The lowest S level of three bosons on a centre of charge 4, by a homotopy in the repulsion

Three identical spinless bosons of unit mass and charge −1 move around a fixed charge Z = 4. In the continuum and in atomic units, H = Σᵢ(pᵢ²/2 − 4/rᵢ) + Σᵢ<ⱼ 1/rᵢⱼ. The sector S has L = 0 and even parity, with multiplets at E₁ ≤ E₂ ≤ …. Enclose E₁, starting from the fact that E₆ and the levels below it are at least what they would be without repulsion.

Bounds on energies are rounded outwards (lower ones down, upper ones up). Gaps and distances come from the printed numbers.

In lengths 1/Z, H/Z² = H₀ + λV, where H₀ is hydrogenic, V is the repulsion and λ = 1/Z. As V ≥ 0, each level eₖ(λ) rises with λ, so a lower bound proved at one λ holds at all larger ones. Near λ = 0:
k | configuration | eₖ(0) | slope
1 | 1s³ | −3/2 ≥ −1.50000 | 1.8750
2 | 1s²2s | −9/8 ≥ −1.12500 | 1.0886
3 | 1s²3s | −19/18 ≥ −1.05556 | 0.8355
4 | 1s²4s | −33/32 ≥ −1.03125 | 0.7449
5 | 1s²5s | −51/50 ≥ −1.02000 | 0.7024
6 | 1s²6s | −73/72 ≥ −1.01389 | 0.6790

Temple's inequality needs a lower bound on e₂ above the trial energy. To first order, e₁ passes e₂(0) at Z = 1.8750/0.37500 = 5.00. So we start higher, from ρ = e₆(0), and raise λ, if there's room, until the level beneath has nearly reached ρ. The Lehmann–Goerisch method, in ball arithmetic, then bounds all levels under ρ from below, and the best bound so far on the top one is the next ρ. The trial functions are sums of Gaussians exp(−Σ aᵢⱼ rᵢ·rⱼ), projected on S.

1. λ = 0.0078, with ρ = −1.01389 ≤ e₆. First order would put e₅ at −1.0145. With 400 Gaussians (93 s) the Ritz values are −1.48542, −1.11654, −1.04905, −1.02545 and −1.01453, and the lower bounds −1.48543, −1.11655, −1.04908, −1.02553 and −1.01656. The top Ritz value is 0.00064 below ρ, and the new bound on e₅ is 0.00203 below that.
2. λ = 0.0191, with ρ = −1.01656 ≤ e₅. First order would put e₄ at −1.0170. With 360 Gaussians (76 s) the Ritz values are −1.46448, −1.10442, −1.03972 and −1.01711, and the lower bounds −1.46449, −1.10443, −1.03975 and −1.01816. The top Ritz value is 0.00055 below ρ, and the new bound on e₄ is 0.00105 below that.
3. λ = 0.045, with ρ = −1.01816 ≤ e₄. First order would put e₃ at −1.0180. With 320 Gaussians (47 s) the Ritz values are −1.41725, −1.07721 and −1.01866, and the lower bounds −1.41726, −1.07723 and −1.01937. The top Ritz value is 0.00050 below ρ, and the new bound on e₃ is 0.00071 below that.
4. λ = 0.102, with ρ = −1.01937 ≤ e₃. First order would put e₂ at −1.0140. With 280 Gaussians (35 s) the Ritz values are −1.31710 and −1.02014, and the lower bounds −1.31711 and −1.02042. The top Ritz value is 0.00077 below ρ, and the new bound on e₂ is 0.00028 below that.

So E₂ ≥ −1.02042Z² for every Z ≤ 9.80. The chain has kept 94% of the distance from e₂(0) to e₆(0). With this ρ, one vector of 240 Gaussians, reoptimized for each Z, gives the following, where gaps are relative to the upper bound's rise above e₁(0).
Z | e₁ ≤ | distance below ρ | e₁ ≥ | gap
4 | −1.081246 | 0.060826 | −1.081249 | 0.00072%
5 | −1.157035 | 0.136615 | −1.157037 | 0.00058%
7 | −1.248513 | 0.228093 | −1.248515 | 0.00080%

For Z = 4, multiplying by 16 gives −17.2999840 ≤ E₁ ≤ −17.2999360 and E₂ − E₁ ≥ 0.97. The bare e₂(0) would have been 0.044 too low. No such chain can start above H₀'s continuum, which is no higher than −1 in this sector. To first order e₁ gets there at Z = 3.8.